A correlation in the Ising ferromagnet on the martini lattice

The infinite martini lattice has sites A, B, C and D in each cell (x,y). The bonds are A–B, A–C, A–D(0,−1), B–C, B–D(−1,0), C–D and their translates, where a bare letter means cell 0. Each site has a spin + or −, and δᵢⱼ is 1 for equal spins and 0 otherwise. The Boltzmann weight has a factor 3^δᵢⱼ for each bond. Up to a shift of the energy's zero, that is H = −ΣJσᵢσⱼ with βJ = 0.549. Bound ⟨δᵢⱼ⟩ on sites B and D(−1,0), averaged over the lattice's symmetries, in any periodic Gibbs state.

Bounds are rounded outwards (lower ones down, upper ones up), and the gaps between them come from the printed numbers.

Averaging over lattice symmetries and reversing all spins keeps a state Gibbs. In a Gibbs state any finite set of free sites has Boltzmann probabilities given its boundary (the Dobrushin–Lanford–Ruelle equations), but the boundary's distribution is unknown. So any quantity's average lies between its least and greatest conditional mean, and terms that average to zero by symmetry may be added to it first. The tables give these conditional means, with one boundary state for each distinct row of means, and in each ⟨X⟩ is the wanted average.

Let site 0 = D be free, with the boundary 1 = A(0,1), 2 = B(1,0), 3 = C. Take X = (δ₀₁ + δ₀₂ + δ₀₃)/3.
boundary | odds +:− | X
+++ | 27:1 | 27/28
++− | 3:1 | 7/12
X is least at ++−, so ⟨X⟩ ≥ 7/12. X is greatest at +++, so ⟨X⟩ ≤ 27/28.

Let sites 0 = D(0,−1) and 1 = A be free, with the boundary 2 = B(1,−1), 3 = C(0,−1), 4 = B, 5 = C. Take X = δ₀₁ and Y = (δ₀₂ + δ₀₃)/2. By symmetry ⟨X⟩ = ⟨Y⟩.
boundary | odds ++:+−:−+:−− | X | Y | X − (5/9)(X − Y) | X + (2/3)(X − Y)
++++ | 81:3:3:1 | 41/44 | 21/22 | 0.944 | 11/12
+++− | 27:9:1:3 | 3/4 | 9/10 | 0.833 | 0.650
++−− | 27:81:1:27 | 27/68 | 27/34 | 0.618 | 0.132
+−++ | 27:1:9:3 | 3/4 | 1/2 | 11/18 | 11/12
X − (5/9)(X − Y) is least at +−++, so ⟨X⟩ ≥ 11/18. X + (2/3)(X − Y) is greatest at ++++ and +−++, so ⟨X⟩ ≤ 11/12.

Let sites 0 = D(−1,0), 1 = A and 2 = B be free, with the boundary 3 = A(−1,1), 4 = C(−1,0), 5 = C, 6 = D(0,−1). Take X = δ₀₂, Y = (δ₀₃ + δ₀₄ + δ₁₆)/3, V = δ₀₁ and W = δ₀₅. By symmetry ⟨X⟩ = ⟨Y⟩ and ⟨V⟩ = ⟨W⟩.
boundary | odds +++:++−:+−+:+−−:−++:−+−:−−+:−−− | X | Y | V | W | X − (5/13)(X − Y) + (5/7)(V − W) | X + (5/12)(X − Y) + (V − W)
++++ | 729:27:27:9:27:9:1:3 | 12/13 | 99/104 | 95/104 | 99/104 | 0.907 | 363/416
+++− | 81:3:27:9:3:1:1:3 | 7/8 | 35/48 | 11/16 | 15/16 | 0.640 | 0.686
++−+ | 81:27:27:81:3:9:1:27 | 9/16 | 23/32 | 17/32 | 5/32 | 0.890 | 0.872
++−− | 27:9:81:243:1:3:3:81 | 3/7 | 47/56 | 15/56 | 11/56 | 3249/5096 | 0.329
+−++ | 81:3:3:1:27:9:1:3 | 3/4 | 31/48 | 11/16 | 11/16 | 0.710 | 0.793
+−+− | 27:1:9:3:9:3:3:9 | 3/4 | 11/24 | 5/8 | 5/8 | 0.638 | 0.872
X − (5/13)(X − Y) + (5/7)(V − W) is least at ++−−, so ⟨X⟩ ≥ 3249/5096. X + (5/12)(X − Y) + (V − W) is greatest at ++++, so ⟨X⟩ ≤ 363/416.

Using every such identity gives a linear program for the boundary states' probabilities. Each row below adds one set of free sites, which replaces any that it contains. Gaps are relative to |⟨δᵢⱼ⟩ − 1/2|, the distance from random states, which is 0.259 at the Monte Carlo estimate ⟨δᵢⱼ⟩ ≈ 0.759.
region added | unknowns | ⟨δᵢⱼ⟩ ≥ | ⟨δᵢⱼ⟩ ≤ | gap | time
each single site | 5 | 0.583 | 0.951 | 142% | 0.01 s
A, B | 5 | 0.583 | 0.917 | 129% | <0.01 s
D(0,−1), A | 9 | 0.613 | 0.917 | 117% | 0.01 s
A, B, C | 8 | 0.649 | 0.917 | 103% | 0.01 s
D(−1,0), A, B | 10 | 0.649 | 0.866 | 84% | 0.01 s
D(−1,0), A, B, C | 6 | 0.666 | 0.866 | 77% | <0.01 s
D(0,−1), A(1,−1), B(1,−1), A, B | 16 | 0.666 | 0.863 | 76% | 0.02 s
D(0,−1), A(1,−1), B(1,−1), A, B, C | 16 | 0.702 | 0.827 | 48% | 0.02 s
D(0,−1), A(1,−1), B(1,−1), C(1,−1), A, B, C | 10 | 0.708 | 0.827 | 46% | 0.01 s
A, B, C, D, A(1,0), B(1,0), A(0,1), B(0,1) | 30 | 0.710 | 0.827 | 45% | 0.07 s

In row 10, the range is [0.576, 0.869] from one region and its own symmetries alone, the same with identities between single sites and [0.710, 0.827] with those between pairs. The largest shifts, in total variation, that each neighbour alone can cause in a site's distribution sum to as much as 3×1/2 = 1.50, so Dobrushin's criterion does not apply. With the weight 3^(δᵢⱼ) changed to w^(δᵢⱼ), row 10 gives [0.599, 0.601] at w = 3/2, [0.659, 0.680] at w = 2, [0.735, 0.960] at w = 5 and [0.743, 0.992] at w = 8.